Certified correlations of the spin-3/2 Heisenberg sawtooth chain

Each cell n ∈ ℤ has spins aₙ and bₙ of length 3/2 (ħ = 1), and

H = Σₙ [aₙ·bₙ + bₙ·aₙ₊₁ + 0.5 aₙ·aₙ₊₁].

Bound the mean of O = aₙ·bₙ, averaged over n, in every ground state, and then other correlations.

Bounds are rounded outwards (lower ones down, upper ones up). Widths come from the printed bounds.

The spectrum of O runs from −3.75 to 2.25. A matrix-product state of bond dimension χ = 48 has energy at most U = −4.7941 per cell. A ground state of H is a trial state for H + tΣₙO, so if that operator's energy is at least L(t), then t⟨O⟩ ≥ L(t) − U.

For t = 0.5, that operator is the sum of the translates of

K = 1.5 a₁·b₁ + b₁·a₂ + 0.5 a₁·a₂.

The lowest sectors of K begin at −(21 + 2√3)/4 ≈ −6.116 for total spin ½, −6.466 for 3/2 and −3.429 for 5/2. So ⟨O⟩ ≥ (−6.466 + 4.7941)/0.5 ≥ −3.344.

For t = −0.25, take

K = 0.6 a₁·b₁ + 0.15 a₂·b₂ + b₁·a₂ + 0.5 a₁·a₂.

The lowest sectors of K begin at −4.170 for total spin 0, −4.308 for 1 and −4.312 for 2. So ⟨O⟩ ≤ (−4.312 + 4.7941)/(−0.25) ≤ −1.928.

Averaged over translations, any state's density matrix on the consecutive sites a₁, b₁, a₂, b₂, a₃, b₃ (written a₁…b₃) has equal marginals on its first and last four spins. Minimizing the energy over all such matrices, at round values of t picked with hindsight from the optimization below, gives:

t | L(t) | ⟨O⟩
−0.5 | −3.751 | ≤ −2.086
−0.2 | −4.3065 | ≤ −2.438
−0.1 | −4.5627 | ≤ −2.314
0.2 | −5.4328 | ≥ −3.194
0.5 | −6.376 | ≥ −3.164
1 | −8.033 | ≥ −3.239

With t optimized for each side, and shown rounded, the interval closes as follows. Each row rests on separate certificates, which are not printed. Widths are fractions of the operator's spectral range.

best cluster tried of each length, by L(0) | L(0) | best t (lower, upper) | ⟨O⟩ | width | time
a₁b₁a₂ | −4.87501 | 0.594, −0.272 | −3.341 to −1.696 | 27% | 0.3 s
a₁…b₂ | −4.87501 | 0.585, −0.2039 | −3.341 to −2.225 | 19% | 0.4 s
a₁…a₃ | −4.842 | 0.374, −0.154 | −3.157 to −2.399 | 13% | 0.3 s
a₁…b₃ | −4.841 | 0.364, −0.185 | −3.154 to −2.448 | 12% | 2 s

Without any U, a₁…b₃ allows −3.75 to 2.25; with U = −3.37499 (χ = 1), −3.75 to 0.685; with U = −4.515 (χ = 2), −3.500 to −1.591; with U = −4.77 (χ = 4), −3.211 to −2.320; with U = −4.787 (χ = 8), −3.173 to −2.410.

The same method bounds other means. The last two columns, from the density matrix that gives L(0) and from the trial state, are uncertified.

operator | spectral range | proved on a₁…b₃ | width | at L(0) | trial state
aₙ·bₙ | 6 | −3.154 to −2.448 | 12% | −2.852 | −2.773
bₙ·aₙ₊₁ | 6 | −3.154 to −2.440 | 12% | −2.852 | −2.772
aₙ·aₙ₊₁ | 6 | 1.235 to 2.005 | 13% | 1.727 | 1.501
(aₙ·bₙ)² | 13.5 | 7.277 to 10.425 | 23% | 8.978 | 8.618
(bₙ·aₙ₊₁)² | 13.5 | 7.240 to 10.425 | 24% | 8.978 | 8.613
bₙ·bₙ₊₁ | 6 | 1.297 to 2.005 | 12% | 1.727 | 1.526
aₙ·bₙ₊₁ | 6 | −1.963 to −0.597 | 23% | −1.501 | −1.004
bₙ·aₙ₊₂ | 6 | −1.963 to −0.549 | 24% | −1.501 | −1.003
aₙ·aₙ₊₂ | 6 | 0.122 to 2.005 | 31% | 1.727 | 0.732

These averages over n have consequences. The spins aₙ and bₙ are entangled for at least some n, as −2.448 < −2.25, the limit for separable states. The spins bₙ and aₙ₊₁ are entangled for at least some n, as −2.44 < −2.25. The term 0.5 aₙ·aₙ₊₁ has a positive mean energy, at least 0.617.